Inner projections for two particles on a 3-sphere, with softened dipolar repulsion

Two spin-½ fermions on the surface of a 3-sphere in ℝ⁴ have H = −½(∇₁² + ∇₂²) + V, with V = 2/(1 + r³) along the chord r, for unit radius. E is the second level of symmetry ¹P°, whose states are functions of r times z₁ + z₂.

Bounds are rounded outwards (lower ones down, upper ones up). Gaps come from the printed numbers.

Write the state as f(r) times the free state with orbital momenta 0 and 1. On f, H = 3/2 + K + V, and means ⟨…⟩ have the weight r²(4 − r²)^(3/2) on [0, 2]. Here Krᵏ = ¼k(k + 6) rᵏ − k(k + 1) rᵏ⁻², so Kr² = −6 + 4r² and Kr³ = −12r + (27/4)r³. Its levels are 0, 4, 10, 18, … ⟨Krᵏ⟩ = 0 and ⟨r⟩ = μ = (128/35)/π ≈ 1.164105 give ⟨r²⟩ = 3/2, ⟨r³⟩ = (16/9)μ, ⟨r⁴⟩ = 3, ⟨r⁵⟩ = (128/33)μ, ⟨r⁶⟩ = 7, ⟨r⁷⟩ = (4096/429)μ, ⟨r⁸⟩ = 18 and ⟨r⁹⟩ = (32768/1287)μ.

Schwarz's inequality gives V ≥ |g⟩⟨g|/⟨g²/V⟩ for any g. Choosing g = (K − ε)f makes this weaker repulsion solvable: it lifts as many of K's levels above ε as the quadratic form G = ⟨fg⟩ + ⟨g²/V⟩ has negative directions. Try f = 1 − (2/3)r², with Kf = 4 − (8/3)r² and 1/V = (1 + r³)/2:
⟨f²⟩ = ⟨1 − (4/3)r² + (4/9)r⁴⟩ = 1 − 2 + 4/3 = 1/3
⟨(1 + r³)f²⟩ = ⟨1 − (4/3)r² + r³ + (4/9)r⁴ − (4/3)r⁵ + (4/9)r⁷⟩ = 1/3 + (3280/3861)μ.
So G ≈ 0.66113(ε − 4)² − 0.33333(ε − 4), negative from 4.000 to 4.504. Hence E − 3/2 ≥ 4.504.

At ε = 4.878, one of two levels must be lifted:
f = 1 − 0.372r² − 0.182r³
g = −2.646 + 2.184r + 0.326616r² − 0.340704r³
⟨fg⟩ ≈ ⟨−2.646 + 2.184r + 1.310928r² − 0.67158r³ − 0.51898915r⁴ + 0.067297776r⁵ + 0.062008128r⁶⟩ ≈ −0.346091
⟨g²/V⟩ ≈ ⟨3.500658 − 5.778864r + 1.5207021r² + 5.1154901r³ − 6.4696225r⁴ + 1.4094227r⁵ + 1.6728717r⁶ − 0.69075853r⁷ − 0.11127938r⁸ + 0.058039608r⁹⟩ ≈ 0.346024.
G ≈ −0.000067 < 0, so E − 3/2 ≥ 4.878. Bazley's projection on 2, 3, 4, 8 and 16 of K's eigenfunctions gives 4.675, 4.860, 4.8805, 4.881601 and 4.881615588.

Building f from the first n of 1, r², r³, …, with Rayleigh–Ritz in the same, encloses E − 3/2. Gaps are relative to V's shift of this level, about 0.882.
n | lower | upper | gap | time
3 | 4.8784 | 4.8818 | 0.39% | 10 ms
4 | 4.8785 | 4.8818 | 0.37% | 20 ms
6 | 4.881588 | 4.881616 | 0.0032% | 40 ms
8 | 4.8816144 | 4.8816157 | 0.00015% | 30 ms
12 | 4.8816155878 | 4.8816155914 | 4.1×10⁻⁷% | 80 ms
So, with Bazley's lower bound, 6.381615588 ≤ E ≤ 6.3816155914.